Weighted Anderson clusters for the spin-½ Heisenberg trimerized chain

Each cell n ∈ ℤ has spins aₙ, bₙ and cₙ of length ½ (ħ = 1), and

H = Σₙ [aₙ·bₙ + bₙ·cₙ − 0.5 cₙ·aₙ₊₁].

Bound the ground-state energy per cell, e, by sharing each coupling among its copies in a finite cluster, equally and then optimally.

Gaps and percentage ranges come from the printed, rounded bounds, and the ranges are rounded outwards (lower ends down, upper ends up).

If the translates of K add up to H, then e is at least K's lowest level. All bounds are verified and rounded outwards. On the consecutive sites a₁, b₁, c₁, a₂ (written a₁…a₂), equal shares give

K = a₁·b₁ + b₁·c₁ − (1/2) c₁·a₂.

For total spin 1, with a₁ + b₁ and a₁ + b₁ + c₁ of lengths (0, ½), (1, ½) or (1, 3/2), the matrix is [[−7/8, √3/4, 0], [√3/4, −5/24, −√2/6], [0, −√2/6, 17/24]]. The sectors of K begin at −(3 + 2√3)/8 ≈ −0.808 for total spin 0 (2 multiplets), −1.0943 for 1 (3) and 0.375 for 2 (1). The lowest is a root of 512λ³ + 192λ² − 424λ − 23. So e ≥ −1.095.

On a₁…c₂, equal shares give

K = (1/2) (a₁·b₁ + a₂·b₂ + b₁·c₁ + b₂·c₂) − (1/2) c₁·a₂.

The sectors of K begin at −0.930 for total spin 0 (5 multiplets), −1.0803 for 1 (9), −0.375 for 2 (5) and 0.375 for 3 (1). So e ≥ −1.081.

The lowest multiplet has ⟨a₁·b₁⟩ = −0.55 and ⟨a₂·b₂⟩ = −0.43; ⟨b₁·c₁⟩ = −0.43 and ⟨b₂·c₂⟩ = −0.55. To first order, moving part of a positive coupling to a copy with a higher mean raises the level. Optimizing and rounding gives

K = 0.45 a₁·b₁ + 0.55 a₂·b₂ + 0.55 b₁·c₁ + 0.45 b₂·c₂ − 0.5 c₁·a₂.

The sectors of K begin at −0.969 for total spin 0, −1.0751 for 1, −0.379 for 2 and 0.375 for 3. So e ≥ −1.0751. This cluster's −1.0750 in the table below uses the shares before rounding.

Matrix-product states of bond dimension χ give e ≤ −1.0636 (χ = 2) and −1.0683 (χ = 4 to 48). For 13 of the 31 clusters tried, picked by their results, the table has the lower bound with equal shares, that level's total spin, and the bound with optimized shares. A gap is the distance to −1.0683 as a fraction of |e| ≈ 1.0683.

cluster | spins | states | equal shares | total spin | gap | optimized | gap | time
a₁…a₂ | 4 | 16 | −1.095 | 1 | 2.5% | −1.095 | 2.5% | 0.01 s
c₁…a₃ | 5 | 32 | −1.089 | 3/2 | 1.9% | −1.089 | 1.9% | 0.01 s
a₁…c₂ | 6 | 64 | −1.081 | 1 | 1.2% | −1.0750 | 0.63% | 0.01 s
a₁…a₃ | 7 | 128 | −1.082 | 3/2 | 1.3% | −1.0750 | 0.63% | 0.04 s
a₁…b₃ | 8 | 256 | −1.156 | 1 | 8.2% | −1.0749 | 0.62% | 0.08 s
a₁…c₃ | 9 | 512 | −1.0745 | 3/2 | 0.58% | −1.0712 | 0.27% | 0.07 s
a₁…a₄ | 10 | 1024 | −1.0769 | 2 | 0.81% | −1.0712 | 0.27% | 0.2 s
b₁…b₄ | 10 | 1024 | −1.208 | 1 | 13% | −1.0747 | 0.60% | 0.2 s
c₁…c₄ | 10 | 1024 | −1.0769 | 2 | 0.81% | −1.0712 | 0.27% | 0.2 s
c₁…a₅ | 11 | 2048 | −1.0783 | 5/2 | 0.94% | −1.0712 | 0.27% | 0.3 s
a₁…c₄ | 12 | 4096 | −1.0725 | 2 | 0.39% | −1.0700 | 0.16% | 1 s
a₁…a₅ | 13 | 8192 | −1.0748 | 5/2 | 0.61% | −1.0700 | 0.16% | 2 s
c₁…a₆ | 14 | 16384 | −1.0763 | 3 | 0.75% | −1.0700 | 0.16% | 4 s

So −1.0700 ≤ e ≤ −1.0683. The lower bound comes from the row a₁…c₄, by a separate certificate that is not printed. Optimized, a₁…c₃ already beats the −1.0725 of twelve spins with equal shares. The cluster b₁…b₄, which cuts a₁·b₁ on the left and b₄·c₄ on the right, leaves an optimized gap of 0.0064, which is 2.2 times the 0.0029 of a₁…a₄, which cuts c₀·a₁ on the left and a₄·b₄ on the right. On a₁…c₃ optimizing gains 0.0033. With the rest kept equal, reweighting aₙ·bₙ and bₙ·cₙ alone recovers over 99.9% of the unrounded gain; cₙ·aₙ₊₁ alone, under 0.1%.

On a₁…c₄, the rounded shares below, listed from left to right, prove e ≥ −1.0702. This cluster's −1.0700 in the table above uses the shares before rounding. At the optimum, some state of the lowest level gives all copies of a term one mean. The means are uncertified.

term | copies' means at equal shares | new shares | common mean at the optimum | trial state
aₙ·bₙ | −0.54, −0.49, −0.49, −0.45 | 0.11, 0.37, 0.38, 0.14 | −0.494 | −0.495
bₙ·cₙ | −0.45, −0.49, −0.49, −0.54 | 0.14, 0.38, 0.36, 0.12 | −0.494 | −0.495
cₙ·aₙ₊₁ | 0.17, 0.17, 0.17 | −0.14, −0.22, −0.14 | 0.163 | 0.158

The classical energy is −0.625, so fluctuations deepen it by 70.9 to 71.2%. Linear spin-wave theory gives −1.0111, above [−1.0700, −1.0683].

With coupling J on cₙ·aₙ₊₁, the cluster a₁…c₂ has these rounded best shares. The upper bounds use χ ≤ 16.

J | equal-share bound | shares of aₙ·bₙ | bₙ·cₙ | e ≥ | e ≤
−0.25 | −1.0352 | 0.48, 0.52 | 0.52, 0.48 | −1.0335 | −1.0312
−0.75 | −1.131 | 0.45, 0.55 | 0.55, 0.45 | −1.122 | −1.109
−1 | −1.185 | 0.45, 0.55 | 0.55, 0.45 | −1.173 | −1.154
−1.5 | −1.299 | 0.4, 0.6 | 0.6, 0.4 | −1.279 | −1.252